Consistent marginals for the O'Brien–Fendley chain

Each site n ∈ ℤ has a spin ½, with Pauli matrices Xₙ, Yₙ, Zₙ, and

H = Σₙ [−XₙXₙ₊₁ − Zₙ + 1.5 (ZₙXₙ₊₁Xₙ₊₂ + XₙXₙ₊₁Zₙ₊₂)].

Bound the ground-state energy per site, e, by requiring a cluster's density matrix to look translation invariant.

Gaps and percentages come from the printed, rounded numbers, unless stated otherwise.

On sites 1…5, sharing each term equally among its copies gives

K = −(1/4) (X₁X₂ + X₂X₃ + X₃X₄ + X₄X₅) − (1/5) (Z₁ + Z₂ + Z₃ + Z₄ + Z₅) + (1/2) (Z₁X₂X₃ + Z₂X₃X₄ + Z₃X₄X₅ + X₁X₂Z₃ + X₂X₃Z₄ + X₃X₄Z₅),

whose translates add up to H. The sectors of K begin at −2.129 for even parity of the number of steps down from all spins up and −2.130 for odd. So e ≥ −2.130 (bounds are verified and rounded outwards). Averaged over translations, the true state has the same reduced density matrix (marginal) on sites 1…4 and on 2…5, and minimizing ⟨K⟩ under that condition raises the bound to −1.843. To see what matters, each row below requires one more operator to have the same mean on all its copies in the cluster. Each was picked for its gain and simplicity, from up to 13 tried at that step.

operator | copies' means in the previous optimal density matrix | e ≥ | part of the full gain so far | lost if only this row is dropped (from unrounded values)
Zₙ | 0.63, 0.39, −0.35, 0.39, 0.63 | −1.933 | 69% | 16%
XₙXₙ₊₁ | 0.46, 0.22, 0.22, 0.46 | −1.898 | 81% | 4%
ZₙXₙ₊₁Xₙ₊₂ | −0.48, −0.59, −0.49 | −1.893 | 83% | 1%
XₙXₙ₊₁Zₙ₊₂ | −0.50, −0.57, −0.49 | −1.891 | 83% | 1%
XₙXₙ₊₂ | 0.13, 0.47, 0.13 | −1.888 | 84% | 0.8%

The multipliers of these conditions add terms that cancel between translates. Rounded, they give the certificate

K′ = −0.18 X₁X₂ − 0.32 X₂X₃ − 0.32 X₃X₄ − 0.18 X₄X₅ − 0.18 Z₁ − 0.02 Z₂ − 0.6 Z₃ − 0.02 Z₄ − 0.18 Z₅ + 0.54 Z₁X₂X₃ + 0.42 Z₂X₃X₄ + 0.54 Z₃X₄X₅ + 0.54 X₁X₂Z₃ + 0.42 X₂X₃Z₄ + 0.54 X₃X₄Z₅.

The multiplier of XₙXₙ₊₂ rounds to zero. The sectors of K′ begin at −1.895 for even parity and −1.890 for odd. So e ≥ −1.895. The last row's −1.888 uses the multipliers before rounding, and the full −1.843 uses all the conditions, in separate certificates.

Matrix-product states of bond dimension χ give e ≤ −1.606 (χ = 2), −1.658 (χ = 4) and −1.664 (χ = 8 to 32). The best product state found has −1.451, so the correlation energy is about 0.213. The table's three lower bounds impose no condition, equal means for the terms of H, and equal marginals. The gap from the third to −1.664 is given relative to the correlation energy.

cluster | states | no condition | terms of H | marginals | gap | time
1, 2, 3 | 8 | −3.048 | −3 | −3 | 627% | 0.02 s
1…4 | 16 | −2.367 | −2.252 | −2.252 | 276% | 0.02 s
1…5 | 32 | −2.130 | −1.891 | −1.843 | 84% | 0.04 s
1…6 | 64 | −1.937 | −1.808 | −1.783 | 56% | 0.09 s
1…7 | 128 | −1.926 | −1.795 | −1.778 | 54% | 0.5 s

Hence −1.778 ≤ e ≤ −1.664. The lower bound comes from the marginals on sites 1…7, by a separate certificate that is not printed. On sites 1…7, operators outside H close 13% of the gap left at −1.795.

uncertified mean | optimum on 5 spins | on 7 | trial state
XₙXₙ₊₁ | 0.166 | 0.126 | 0.620
Zₙ | 0.103 | 0.126 | −0.288
ZₙXₙ₊₁Xₙ₊₂ | −0.525 | −0.509 | −0.444
XₙXₙ₊₁Zₙ₊₂ | −0.525 | −0.509 | −0.444
XₙXₙ₊₂ | 0.196 | 0.239 | 0.589

The optimum has entropy 2.52 bits on sites 1…5 but 2.61 on 1…4, a drop that no translation-invariant state can have. On 1…7 the drop is 0.99 bits.

With coefficient g on O = XₙXₙ₊₁Zₙ₊₂, equal marginals within sites 1…6 and freshly optimized trial states with χ ≤ 16 give:

g | e ≥ | e ≤ | product state | gap | ⟨O⟩ at the optimum | in the trial state
0.375 | −1.247 | −1.203 | −1.127 | 58% | −0.392 | −0.356
0.75 | −1.409 | −1.345 | −1.224 | 53% | −0.464 | −0.400
1.5 | −1.783 | −1.664 | −1.451 | 56% | −0.524 | −0.444
2.25 | −2.189 | −2.005 | −1.701 | 61% | −0.559 | −0.464
3 | −2.616 | −2.358 | −1.963 | 65% | −0.572 | −0.475